Lowest level of a decomino with free, attractive and hard walls

· · · A B
C D E F G
H I J · ·

In the union of these 10 unit squares, a particle has the energy ∫|∇ψ|² + ∮αψ², so that ∂ψ/∂n + αψ = 0 on the boundary. Here α = ∞ (hard, ψ = 0) along the right of J; α = −1 along the bottom of HIJ and the right of BG; and α = 0 (free, or Neumann) on every other wall. Bound the lowest eigenvalue λ, in the continuum, and decide its sign. Also bound s = ∫ψ² over the walls with α = −1, for the normalized ground state.

Bounds are rounded outwards (lower ones down, upper ones up). Gaps and the bounds on s come from the printed numbers.

Along a straight run of squares, the energy per unit probability is at least the lowest level of an interval with the same length and end coefficients.

direction | runs | length | α at the ends | level ≥
along x | AB | 2 | −1, 0 | −1.067
along x | CDEFG | 5 | −1, 0 | −1.001
along x | HIJ | 3 | 0, ∞ | 0.274
along y | AF, BG | 2 | 0, 0 | 0
along y | CH, DI, EJ | 2 | −1, 0 | −1.067

No square's two runs are cheaper than C's, so slicing gives λ ≥ −2.068.

From above, try a piecewise bilinear ψ with these corner values:

· · · 2 3 8
0 0 0 1 3 8
0 0 0 0 3 8
0 0 0 0 · ·

Summed over A to J, ∫|∇ψ|² = (16 + 150 + 0 + 0 + 4 + 40 + 150 + 0 + 0 + 0)/6 = 60 and ∫ψ² = (190 + 1164 + 0 + 0 + 4 + 130 + 1164 + 0 + 0 + 0)/36 = 221/3. The integral of ψ² is 128 where α = −1. So λ ≤ −12/13 ≤ −0.9230.

Hersch's method gives each shared edge its own number p, and adds p∫ψ² over that edge to the energy on one side and −p∫ψ² on the other, which changes nothing in total. Each square then separates into intervals with these Robin coefficients at their ends (α at walls), and λ is at least the lowest square's level. The table gives each interval's two coefficients and its ground state, with rounded constants and coordinates measured within the square, and adds up the exact levels, each rounded down.

square | x ends: ground state | y ends: ground state | level ≥
A | (0, −0.88): cosh(1.10x) | (0.21, 0): cos(0.443(1−y)) | −1.209 + 0.196 = −1.013
B | (0.88, −1): cosh(1.02x + 1.3) | (0.01, 0): cos(0.0998(1−y)) | −1.039 + 0.009 = −1.030
C | (0, −0.06): cosh(0.247x) | (−0.74, 0): cosh(0.982(1−y)) | −0.062 − 0.964 = −1.026
D | (0.06, −0.5): cosh(0.740x + 0.081) | (−0.41, 0): cosh(0.687(1−y)) | −0.548 − 0.473 = −1.021
E | (0.5, −1.3): cosh(1.38x + 0.38) | (1.3, 0): cos(0.943(1−y)) | −1.903 + 0.889 = −1.014
F | (1.3, −0.95): sinh(0.893x + 0.84) | (0, −0.21): cosh(0.475y) | −0.797 − 0.226 = −1.023
G | (0.95, −1): cosh(1.01x + 1.8) | (0, −0.01): cosh(0.100y) | −1.016 − 0.011 = −1.027
H | (0, 0.06): cos(0.243x) | (−1, 0.74): cosh(1.04(1−y) + 0.89) | 0.058 − 1.089 = −1.031
I | (−0.06, 0.29): cos(0.444x + 0.13) | (−1, 0.41): cosh(1.11(1−y) + 0.39) | 0.197 − 1.223 = −1.026
J | (−0.29, ∞): sin(1.36(1−x)) | (−1, −1.3): cosh(1.69y − 0.68) | 1.851 − 2.868 = −1.017

Hence λ ≥ −1.031, set by H. Subdividing tightens this. Each row below uses the optimal p on its grid for the lower bound, and Rayleigh–Ritz with piecewise biquadratic functions for the upper one. The best trial state's kinetic energy is 0.976. Graded parts grow as 1:3:5:… from both ends.

parts per side | numbers p | functions | lower | upper | gap/kinetic energy | time
1 | 12 | 54 | −1.026 | −1.006 | 2.0% | 8 ms
2 equal | 64 | 188 | −1.022 | −1.010 | 1.2% | 20 ms
4 graded | 288 | 696 | −1.0182 | −1.0132 | 0.51% | 50 ms
8 graded | 1216 | 2672 | −1.0163 | −1.0141 | 0.23% | 0.1 s
16 graded | 4992 | 10464 | −1.01533 | −1.01445 | 0.090% | 0.7 s

The attraction pulls λ below zero, which the bilinear trial state is the first to prove.

If α = −1 is changed to β, the old ground state shows that the new level is at most −1.01445 + (β + 1)s.

β | lower | upper | hence
−1.5 | −2.2569 | −2.2565 | s ≤ 2.49
−1.1 | −1.2241 | −1.2230 | s ≤ 2.10
−0.9 | −0.8265 | −0.8248 | s ≥ 1.87
−0.5 | −0.2510 | −0.2472 | s ≥ 1.52

The best biquadratic trial state has s = 1.99, with 99.5% along the right of BG and 0.5% along the bottom of HIJ.